11 repelling beads joined by 10 springs into a tree

Classical beads a to k move in three dimensions. Each of the springs ab, bc, bj, bk, cd, de, dg, di, ef, gh has the energy r²/2, and each of the 55 pairs of beads adds −ln r, r being their distance. Springs can cross. Enclose the lowest energy E₀.

Bounds are rounded outwards (lower ones down, upper ones up), the best c down, and energies in other dimensions up. Unless stated otherwise, gaps come from the printed bounds.

For any w > 0, −ln r ≥ m(w) − wr²/2 with m = (1 + ln w)/2, and equality at w = 1/r². Giving each pair a weight w leaves Σ m(w) plus a quadratic form in the positions, with the matrix Ω = L − L(w), where L is the springs' graph Laplacian and L(w) that of the weights. So Ω ⪰ 0 proves E₀ ≥ Σ m(w).

Equal weights. The degrees are 1, 4, 2, 4, 2, 1, 2, 1, 1, 1, 1, and det(λ − L) = λ(λ − 1)²(λ² − 3λ + 1)(λ⁶ − 15λ⁵ + 82λ⁴ − 201λ³ + 224λ² − 99λ + 11). Its lowest nonzero root, 0.163, must cover the eigenvalue 11w of L(w), so w = 0.01481 (rounded down) and E₀ ≥ −88.35.

Paths. There are 10, 15, 12, 12, 6 pairs at graph distances D = 1, 2, 3, 4, 5. Try w = c/D². By Cauchy–Schwarz a pair's r² is at most D times the sum of r² along a shortest path, so it loads each spring there by c/D, shared equally among such paths. The loads, divided by c, are
cd: 1 + 4/2 + 8/3 + 11/4 + 6/5 = 9.6167
bc: 1 + 4/2 + 6/3 + 11/4 + 6/5 = 8.95
de dg: 1 + 4/2 + 5/3 + 5/4 + 3/5 = 6.5167
di: 1 + 3/2 + 3/3 + 3/4 = 4.25
ab bj bk: 1 + 3/2 + 1/3 + 3/4 + 2/5 = 3.9833
ef gh: 1 + 1/2 + 3/3 + 2/4 + 3/5 = 3.6
Loads up to 1 keep Ω ⪰ 0, so c ≈ 0.1040. The unrounded c gives m ≈ −0.6317, −1.3249, −1.7304, −2.0180, −2.2412 and E₀ ≥ −84.62. Testing Ω directly allows c = 0.1537, for −73.88.

Free weights. E is convex in the Gram matrix of the beads, so its minimum in 10 dimensions is easy to find, and its unrounded distances give the best w, here rounded down.
pairs | D | r | w | m | r in 3D
ab bj bk | 1 | 1.766 | 0.32 | −0.0697 | 1.76–1.77
bc | 1 | 3.366 | 0.0882 | −0.7141 | 3.37
cd | 1 | 3.550 | 0.0793 | −0.7673 | 3.55
de dg | 1 | 2.600 | 0.147 | −0.4587 | 2.60
di | 1 | 1.488 | 0.451 | 0.1019 | 1.49
ef gh | 1 | 1.729 | 0.334 | −0.0483 | 1.73
ac cj ck | 2 | 4.725 | 0.0447 | −1.0539 | 4.72–4.73
aj ak jk | 2 | 2.291 | 0.19 | −0.3304 | 2.28–2.29
bd | 2 | 6.915 | 0.0209 | −1.4340 | 6.92
ce cg | 2 | 5.609 | 0.0317 | −1.2257 | 5.61
ci | 2 | 4.117 | 0.0589 | −0.9160 | 4.12
df dh | 2 | 4.328 | 0.0533 | −0.9659 | 4.33
eg | 2 | 3.786 | 0.0697 | −0.8318 | 3.78
ei gi | 2 | 3.076 | 0.105 | −0.6269 | 3.07
ad dj dk | 3 | 8.193 | 0.0148 | −1.6066 | 8.20
be bg | 3 | 8.842 | 0.0127 | −1.6831 | 8.85
bi | 3 | 7.356 | 0.0184 | −1.4977 | 7.36
cf ch | 3 | 7.195 | 0.0193 | −1.4738 | 7.20
eh fg | 3 | 5.163 | 0.0375 | −1.1417 | 5.16
fi hi | 3 | 4.650 | 0.0462 | −1.0374 | 4.65
ae ag ej ek gj gk | 4 | 10.074 | 0.00985 | −1.8101 | 9.90–10.32
ai ij ik | 4 | 8.608 | 0.0134 | −1.6563 | 8.50–8.83
bf bh | 4 | 10.316 | 0.00939 | −1.8341 | 10.32
fh | 4 | 6.250 | 0.0255 | −1.3345 | 6.24
af ah fj fk hj hk | 5 | 11.510 | 0.00754 | −1.9438 | 11.25–11.87
Ω has the diagonal 0.192, 2.868, 1.538, 3.004, 1.233, 0.452, 1.233, 0.452, 0.129, 0.192, 0.192, and exact elimination finds only the positive pivots 0.192, 0.464, 0.303, 0.849, 0.797, 0.008, 0.08, 0.001, 0.0009, 0.001. So E₀ ≥ −65.059. Weights of 14 digits (0.02 s) give −64.9886, and with the best of 150 descents in 3D,
−64.9886 ≤ E₀ ≤ −64.9825.

Relative to the spring energy, which the virial theorem fixes at 27.5, the gap is 85% with equal weights, 71% with paths, 32% with the best c and 0.022% with free weights. The relaxed optimum spans 5 dimensions (numerically), with Σx² = 221, 26.7, 3.49, 2.62, 2.62 along its principal axes. The trial has Σx² = 222, 29.2, 6.11. Of the gap, from unrounded values, under 0.1% is the quadratic form Ω, and the tangents lose over 99.9%, led by the rows of af (50.8%), ae (32.0%) and ai (16.7%). The best energies found in 1D (−58.4565) and in 2D (−64.5172) obey the same bound.